Building the Kantorovich potential of five atoms on 9 sites of a square lattice

A finite lattice model has five atoms, at most one per site. The sites are A (1,0), B (2,0), C (0,1), D (1,1), E (2,1), F (3,1), G (0,2), H (1,2), J (2,2):

    A B
  C D E F
  G H J

The soft-core pair energy 100/(1 + r⁶/27) is rounded to w = 96, 77, 30, 18, 5, 4, 3 at squared distances r² = 1, 2, 4, 5, 8, 9, 10. The mean occupations are ρ = A 0.25, B 0.35, C 0.35, D 0.5, E 0.6, F 0.95, G 0.45, H 0.95, J 0.6. A plan is a mixture of configurations (lists of occupied sites) with these means, and V is the least mean repulsion of any plan. No quantum state with these occupations has less.

The pair energies are
   B  C  D  E  F  G  H  J
A 96 77 96 77 18 18 30 18
B    18 77 96 77  5 18 30
C       96 30  4 96 77 18
D          96 30 77 96 77
E             96 18 77 96
F                 3 18 77
G                   96 30
H                      96

Given any potential u on the sites, call a configuration's repulsion minus its sum of u its net energy. If c is the lowest of the 126 net energies, averaging gives V ≥ c + Σ u_i ρ_i. Start from u = 0. The lowest configuration is BCFGJ, so V ≥ c = 18 + 77 + 5 + 30 + 4 + 96 + 18 + 3 + 77 + 30 = 358.

If every lowest configuration has at most k atoms in a set S, but ρ(S) > k, raising u on S by δ gains δ(ρ(S) − k), until a fuller configuration ties. Each step scans many sets for an S with a large gain. It lists the configurations that are lowest, then one that ties with them soonest and its present net energy. A site written twice counts double, and is raised by 2δ.
1. S = DE has ρ = 1.1 but gets none from BCFGJ. ACEFG has 1 there, at 437, so δ = 79. Now u = (0, 0, 0, 79, 79, 0, 0, 0, 0), c = 358, V ≥ 444.9.
2. S = DEHJ has ρ = 2.65 but gets at most 2 from ACEFG, BCEGJ, BCFGJ. DEFGJ has 3 there, at 600 − 79 − 79 = 442, so δ = 84. Now u = (0, 0, 0, 163, 163, 0, 0, 84, 84), c = 190, V ≥ 499.5.
3. S = BFHJ has ρ = 2.85 but gets 2 from BCEGJ, DEFGJ. ADFHJ has 3 there, at 556 − 163 − 84 − 84 = 225, so δ = 35. Now u = (0, 35, 0, 163, 163, 35, 0, 119, 119), c = 120, V ≥ 529.25.
4. S = ACEFGH has ρ = 3.55 but gets 3 from ADFHJ, BCEGJ, BCEHJ, DEFGJ. AEFGH has 5 there, at 451 − 163 − 35 − 119 = 134, so δ = 14/2 = 7. Now u = (7, 35, 7, 163, 170, 42, 7, 126, 119), c = 99, V ≥ 533.1.
5. S = EFHJ has ρ = 3.1 but gets at most 3 from ADFHJ, AEFGH, BCEGJ, BCEHJ, DEFGH, DEFGJ. CEFHJ has 4 there, at 589 − 7 − 170 − 42 − 126 − 119 = 125, so δ = 26. Now u = (7, 35, 7, 163, 196, 68, 7, 152, 145), c = 21, V ≥ 535.7.
6. S = BF has ρ = 1.3 but gets 1 from ADFHJ, AEFGH, BCEHJ, CEFHJ, DEFGH, DEFGJ. BCFHJ has 2 there, at 433 − 35 − 7 − 68 − 152 − 145 = 26, so δ = 5. Now u = (7, 40, 7, 163, 196, 73, 7, 152, 145), c = 16, V ≥ 537.2.
7. S = ABBDEEFFHJ has ρ = 6.1 but gets 6 from ADFHJ, AEFGH, BCEHJ, BCFHJ, CEFHJ, DEFGH, DEFGJ. BDFHJ has 7 there, at 596 − 40 − 163 − 73 − 152 − 145 = 23, so δ = 7. Now u = (14, 54, 7, 170, 210, 87, 7, 159, 152), c = −26, V ≥ 537.9.

The lowest configurations can now be mixed into ρ, and such a plan attains the bound:
probability | configuration | repulsion | sum of u
0.25 | DEFGH | 96 + 30 + 77 + 96 + 96 + 18 + 77 + 3 + 18 + 96 = 607 | 633
0.2 | BCFHJ | 18 + 77 + 18 + 30 + 4 + 77 + 18 + 18 + 77 + 96 = 433 | 459
0.15 | AEFGH | 77 + 18 + 18 + 30 + 96 + 18 + 77 + 3 + 18 + 96 = 451 | 477
0.1 | ADFHJ | 96 + 18 + 30 + 18 + 30 + 96 + 77 + 18 + 77 + 96 = 556 | 582
0.1 | BDFHJ | 77 + 77 + 18 + 30 + 30 + 96 + 77 + 18 + 77 + 96 = 596 | 622
0.1 | CEFHJ | 30 + 4 + 77 + 18 + 96 + 77 + 96 + 18 + 77 + 96 = 589 | 615
0.05 | BCEHJ | 18 + 96 + 18 + 30 + 30 + 77 + 18 + 77 + 96 + 96 = 556 | 582
0.05 | DEFGJ | 96 + 30 + 77 + 77 + 96 + 18 + 96 + 3 + 77 + 30 = 600 | 626
Hence V = 0.25·607 + 0.2·433 + 0.15·451 + 0.1·556 + 0.1·596 + 0.1·589 + 0.05·556 + 0.05·600 = 537.9, which is 92.74 below the mean field, Σ_{i<j} w_ij ρ_i ρ_j ≈ 630.64. Relative to that 92.74, the gap was 194% initially, 41% after step 2, 5.2% after step 4 and 0.75% after step 6.